Ground-state phase diagram of the hard-core lattice gas on the centred rectangular lattice

The infinite centred rectangular lattice consists of the integer points (x, y) with x + y even, with metric R² = x² + 2y². Each site has an occupation n = 0 or 1, and H = Σ V nᵢnⱼ − Σ μ nᵢ, counting each pair once, with couplings labelled by symmetry class. No two particles may form a pair of class 1, 2, 3, 4, 5 or 6.

class | R² | example | pairs per site
1 | 3 | (0,0) to (1,1) | 2
2 | 4 | (0,0) to (2,0) | 1
3 | 8 | (0,0) to (0,2) | 1
4 | 11 | (0,0) to (3,1) | 2
5 | 12 | (0,0) to (2,2) | 2
6 | 16 | (0,0) to (4,0) | 1
7 | 19 | (0,0) to (1,3) | 2
8 | 24 | (0,0) to (4,2) | 2

Bound the ground-state energy per site, E₀, for all real V₇, V₈ and μ.

With spatial averages θ = ⟨n⟩ and P = ⟨nᵢnⱼ⟩, the energy per site is E = −μθ + 2V₇P₇ + 2V₈P₈. An inequality that holds in every state of a small cluster can be averaged over all the cluster's symmetry images. That makes it a linear constraint on these moments in any configuration, periodic or not. Below, a, b, c, … are the values on a cluster's sites, in order, and brackets give the classes of their pairs.

On the triangle a (0,0), b (2,0), c (1,3) [ab excluded; ac, bc in class 7], the integer N = a+b−c has ⟨N⟩ = θ and ⟨N²⟩ = 3θ − 4P₇, so N(N−1) ≥ 0 gives L₁ = θ − 2P₇ ≥ 0.
On the triangle a (0,−2), b (4,0), c (1,1) [bc excluded; ac in 7; ab in 8], (b+c−a)(b+c−a−1) ≥ 0 gives L₂ = θ − P₇ − P₈ ≥ 0.
On a (−1,−1), b (1,−1), c (3,−1), d (−2,0), e (0,0), f (2,0), g (−1,1), k (1,1), l (3,1), m (0,2), o (2,2), add these lines, whose means follow the arrows:
  c − (a + b + d + e + f + g + k + l + m + o) → −9θ
  am + bm + bo − co → 2P₇
  2do + al − cg → 2P₈
  ao − cm → 0, in a further class 9, with R² = 27
  dl − cd → 0, in a further class 9′, with R² = 27
Over 24 allowed states the least sum is −1, so L₃ = 1 − 9θ + 2P₇ + 2P₈ ≥ 0.
On the sites of L₃, add:
  c − (a + b + d + e + f + g + k + l + m + o) → −9θ
  am + bm + bo → 3P₇
  al + do − cg → P₈
  ao − cm → 0, in class 9
  dl − cd → 0, in class 9′
Over 24 allowed states the least sum is −1, so L₄ = 1 − 9θ + 3P₇ + P₈ ≥ 0.

These, with the obvious P₇ ≥ 0 and P₈ ≥ 0, enclose a polytope with 5 vertices. As E is linear, its least value at a vertex bounds E₀ from below.

vertex | k with Lₖ = 0 | θ | P₇ | P₈ | E
I | 1, 2 | 0 | 0 | 0 | 0
II | 1, 2, 3, 4 | 1/7 | 1/14 | 1/14 | (V₇ + V₈ − μ)/7
III | 1, 3 | 1/8 | 1/16 | 0 | (V₇ − μ)/8
IV | 2, 4 | 1/8 | 0 | 1/8 | (2V₈ − μ)/8
V | 3, 4 | 1/9 | 0 | 0 | −μ/9

Periodic structures realize these:
I: the empty lattice.
II: particles only where x + 2y ≡ 0 mod 7 (7-site cell).
III: particles only where 3x − y ≡ 0 mod 16 (8-site cell).
IV: particles only where x + 2y ≡ 0 mod 8 (8-site cell).
V: particles only at (0,0), with periods (3,3), (3,−3) (9-site cell).

As all 5 are realized, the bound is always exact. A realized vertex is a ground state wherever no adjacent vertex (in brackets) is lower:
I: V₇ + V₈ ≥ μ (II), V₇ ≥ μ (III), 2V₈ ≥ μ (IV), μ ≤ 0 (V).
II: μ ≥ V₇ + V₈ (I), μ ≥ V₇ + 8V₈ (III), 6V₈ + μ ≥ 8V₇ (IV), 2μ ≥ 9V₇ + 9V₈ (V).
III: μ ≥ V₇ (I), V₇ + 8V₈ ≥ μ (II), μ ≥ 9V₇ (V).
IV: μ ≥ 2V₈ (I), 8V₇ ≥ 6V₈ + μ (II), μ ≥ 18V₈ (V).
V: μ ≥ 0 (I), 9V₇ + 9V₈ ≥ 2μ (II), 9V₇ ≥ μ (III), 18V₈ ≥ μ (IV).

The last table starts from the box in which each moment has its own range, and admits the Lₖ by cluster size. It counts the region's vertices and those that a structure realizes. The searches whose results were kept took 0.1 s, with candidate clusters and inequalities already listed.

inequalities | vertices | realized | relative volume
none | 8 | 1 | 4030
up to 3 sites | 5 | 1 | 504
up to 11 sites | 5 | 5 | 1.00